17 + 2 unequal charges on the sphere S² with the logarithmic repulsion −ln r

19 classical particles lie on the unit sphere in ℝ³: 17 of kind A with charge q = 1 and 2 of kind B with charge q = 10. A pair at chord distance r has the energy qq′ times −ln r. Enclose the lowest total energy E₀.

Bounds are rounded outwards (lower ones down, upper ones up). Unless stated otherwise, gaps come from the printed bounds.

With t = x·y = 1 − r²/2, two unit charges have f(t) = −½ ln(2 − 2t). The zonal polynomials of S² are P₁ = t, P₂ = (3t² − 1)/2, P₃ = (5t³ − 3t)/2, P₄ = (35t⁴ − 30t² + 3)/8, … By the addition theorem, Σ_ij z_i z_j P_k(t_ij) ≥ 0 for any weights z.

First take z = q. Then any h = Σ c_k P_k ≤ f with c₁, c₂, … ≥ 0 gives E₀ ≥ [1369c₀ − 217h(1)]/2, as Σq = 37 and Σq² = 217. That is the Delsarte–Yudin problem for M = 1369/217 ≈ 6.309 equal particles. If their low multipoles vanished, a particle's partners would have Σ t^j = M⟨t^j⟩ − 1, with the uniform average ⟨t^j⟩, that is −1, 1.1029, −1, 0.2618, … The best h of degree m touches f at the nodes t of their Gauss or Radau rule, with weights w, and proves 108.5 Σ w f. The table uses the unrounded t and w.
m | t (w) | f(t) | lower bound
1 | −0.188 (5.31) | −0.4329 | −249.4
2 | −1 (1.1), 0.024 (4.21) | −0.6931, −0.3345 | −235.5
3 | −0.915 (1.31), 0.049 (4) | −0.6714, −0.3216 | −234.9

A single h touches f at the same t for all pairs, whatever their charges. Instead give pairs of the kinds a and b their own h_ab = c_ab + Σ G_k[a, b] P_k ≤ f. If the matrices G_k are positive semidefinite, each multipole term T_k = ½ Σ_ij q_i q_j G_k[a_i, a_j] P_k(t_ij) is nonnegative, and E is a constant plus Σ_pairs qq′(f − h_ab) + Σ T_k. A certificate of degree 4, checked in interval arithmetic, is
h_AA = −0.23015 + 0.6711 P₁ + 0.295 P₂ + 0.1481 P₃ + 0.0612 P₄
h_AB = −0.28495 + 0.5142 P₁ + 0.1145 P₂ + 0.0044 P₃ − 0.0127 P₄
h_BB = −0.34615 + 0.394 P₁ + 0.0445 P₂ + 0.0002 P₃ + 0.0027 P₄
The G_k pass an exact positivity test, with determinants 1.2×10⁻⁵, 1.7×10⁻⁵, 1.0×10⁻⁵, 4.0×10⁻⁶. The constant is qq′c_ab for each pair, less ½q² Σ_k G_k[a, a] for each particle:
E₀ ≥ 136 × (−0.23015) + 340 × (−0.28495) + 100 × (−0.34615) − 8.5 × 1.1754 − 100 × 0.4414 = −216.9293.

Semidefinite programs give the best certificates. The middle columns are the dual optimum's nearest shell with at least 0.05 partners, as t (partners), and are uncertified.
degree | A around A | A around B | B around B | lower bound | seconds
1 | 0.111 (16) | −0.185 (17) | −0.58 (1) | −243.4 | 0.07
2 | 0.458 (12.1) | −0.037 (14.69) | −0.639 (1) | −225.7 | 0.09
4 | 0.696 (7.62) | 0.075 (11.5) | −0.526 (0.84) | −216.87 | 0.1
5 | 0.757 (5.98) | 0.123 (10.13) | −0.543 (0.85) | −215.27 | 0.2
7 | 0.801 (4.51) | 0.176 (8.52) | −0.521 (0.82) | −214.364 | 0.3
12 | 0.81 (4.12) | 0.197 (7.85) | −0.523 (0.83) | −214.2190 | 0.6
20 | 0.81 (4.08) | 0.197 (7.96) | −0.524 (0.79) | −214.2178 | 1.3

The best of 800 numerical descents (point group Cs) has its nearest pairs in these ranges (up to four in a row).
pairs | t (partners) | energy of all such pairs
A around A | 0.85 to 0.74 (4.24), 0.54 to 0.14 (5.18), −0.01 to −0.26 (2.59), −0.33 to −0.35 (0.71) | −17.1946
A around B | 0.22 to 0.18 (7), −0.22 (1), −0.31 to −0.32 (4), −0.47 (1) | −141.6354
B around B | −0.51 (1) | −55.2946
So −214.2178 ≤ E₀ ≤ −214.1246. Relative to the correlation energy (the 102.9 saved over random positions), the gap is 20% with a single h of degree 3, and with matrices 28% at degree 1, 11% at 2, 2.7% at 4, 1.1% at 5, 0.23% at 7, 0.092% at 12 and 0.091% at 20.

From unrounded values, the last gap comes from f − h on AA pairs (25%), T₆ (13%), T₉ (13%), T₁₀ (9%) and other terms, each no larger (40% in all). In the degree-20 certificate, the top eigenvectors of G₁, G₂, …, times the charges, weight a B 7.5, 3.64, 0.11, −1.71, −1.43, 0.16, 1.55 times as much as an A, against the charge ratio 10.